A ground-state bootstrap for a spin-½ chain with XX and Z terms

Each site n ∈ ℤ has a spin ½, with Pauli matrices Xₙ, Yₙ, Zₙ, and

H = Σₙ [XₙXₙ₊₁ − Zₙ].

Without a trial state, bound ⟨XₙXₙ₊₁⟩ and the energy per site, e, in every translation-invariant ground state.

Bounds are rounded outwards (lower ones down, upper ones up). Widths and percentages come from the printed bounds.

A ground state is stationary and no local operator A can lower its energy, so ⟨[H, A]⟩ = 0 and ⟨A†[H, A]⟩ ≥ 0. Here

[H, Xₙ] = 2i(−Yₙ),
[H, Yₙ] = 2i(Xₙ + Xₙ₋₁Zₙ + ZₙXₙ₊₁),
[H, Zₙ] = 2i(−Xₙ₋₁Yₙ − YₙXₙ₊₁).

A semidefinite program over locally translation-invariant density matrices on three spins gives only ⟨XₙXₙ₊₁⟩ ≥ −1. Each line adds one equation, or the real part of one inequality, rescaled and with its strings translated to the origin. It was picked for its gain and brevity, from up to 12 violated ones tried at that step. Its value at the previous optimum and the program's new bound follow. Any last steps that gained almost nothing are left out.
- A = 2X₁ + iY₁: ⟨5Z₁ − 2X₁X₂⟩ ≥ 4 (was 2.00), and now ⟨XₙXₙ₊₁⟩ ≥ −0.832.
- A = X₁Y₂: ⟨Z₁ + X₁X₂ − Y₁Y₂ + X₁Z₂X₃⟩ = 0 (was −0.36), and now ⟨XₙXₙ₊₁⟩ ≥ −0.779.

Starting afresh from ⟨XₙXₙ₊₁⟩ ≤ 1:
- A = 3Z₁ + iY₁X₂: ⟨Z₁ − 10X₁X₂ − 3X₁X₃⟩ ≥ 3 (was −13.00), and now ⟨XₙXₙ₊₁⟩ ≤ 0.015.
- A = X₁X₂ + Y₁Y₂ + 2Z₁Z₂: ⟨5X₁X₂ − 4X₁X₃⟩ ≤ 0 (was 3.83), and now ⟨XₙXₙ₊₁⟩ ≤ −0.147.
- A = X₁X₂ + iY₁X₂ + Z₁Z₂: ⟨3Z₁ − 5X₁X₂ + Y₁Y₂ − 2Z₁Z₂ + X₁Z₂X₃⟩ ≥ 2 (was 1.69), and now ⟨XₙXₙ₊₁⟩ ≤ −0.160.
- A = 2X₁ + 2iY₁ + Z₁X₂: ⟨11Z₁ − 12X₁X₂ − 2Y₁Y₂ − 4X₁X₃ + 2X₁Z₂X₃⟩ ≥ 12 (was 10.23), and now ⟨XₙXₙ₊₁⟩ ≤ −0.180.

Starting afresh from e ≤ 1.334:
- A = Z₁ + X₁X₂ + iY₁X₂: ⟨5Z₁ − 5X₁X₂ + Y₁Y₂ − 2Z₁Z₂ − 2X₁X₃ + X₁Z₂X₃⟩ ≥ 4 (was −10.00), and now e ≤ −0.610.
- A = 2X₁ + 2iY₁ − iZ₁Y₂: ⟨7Z₁ − 8X₁X₂ + 2Y₁Y₂ + 2X₁Z₂X₃⟩ ≥ 8 (was 3.53), and now e ≤ −0.890.
- A = X₁ + 2X₂ + iY₂: ⟨5Z₁ − 3X₁X₂ − Y₁Y₂ − X₁Z₂X₃⟩ ≥ 4 (was 2.66), and now e ≤ −0.978.

The state may be averaged over complex conjugation and over the Pauli strings that commute with H, which settles many equations. With the remaining ones that fit the window (for single strings A within it), and the inequalities of all A on k adjacent spins, the bounds are as follows. Widths are those of e, relative to the estimate |e| ≈ 1.27323 from the trial state below.

spins | k | equations | ⟨XₙXₙ₊₁⟩ | e | width / |e| | time
3 | 2 | 2 | −0.763 to −0.224 | −1.334 to −1.111 | 18% | 0.08 s
4 | 3 | 12 | −0.698 to −0.353 | −1.307 to −1.207 | 7.9% | 0.2 s
5 | 3 | 56 | −0.685 to −0.415 | −1.295 to −1.231 | 5.0% | 0.6 s
6 | 3 | 240 | −0.682 to −0.455 | −1.288 to −1.244 | 3.5% | 9 s

A matrix-product state of bond dimension 32 has ⟨XₙXₙ₊₁⟩ = −0.6368 and proves e ≤ −1.27323. On six spins:

conditions | ⟨XₙXₙ₊₁⟩
equations only | −0.789 to 0.789
equations, k = 1 | −0.759 to −0.356
equations, k = 2 | −0.727 to −0.411
equations, k = 3 | −0.682 to −0.455
e ≤ −1.27323 only | −0.781 to −0.492
equations, k = 3, e ≤ −1.27323 | −0.682 to −0.572

The interval from commutators, of width 0.227, is 1.3 times narrower than the one from the trial energy, of width 0.289. On six spins positivity alone gives e ≥ −1.288, and commutators add nothing to these digits. Without a trial state, the best bounds are −0.682 ≤ ⟨XₙXₙ₊₁⟩ ≤ −0.455 and −1.288 ≤ e ≤ −1.244. They come from the first table's row for six spins. The programs' certificates are not printed.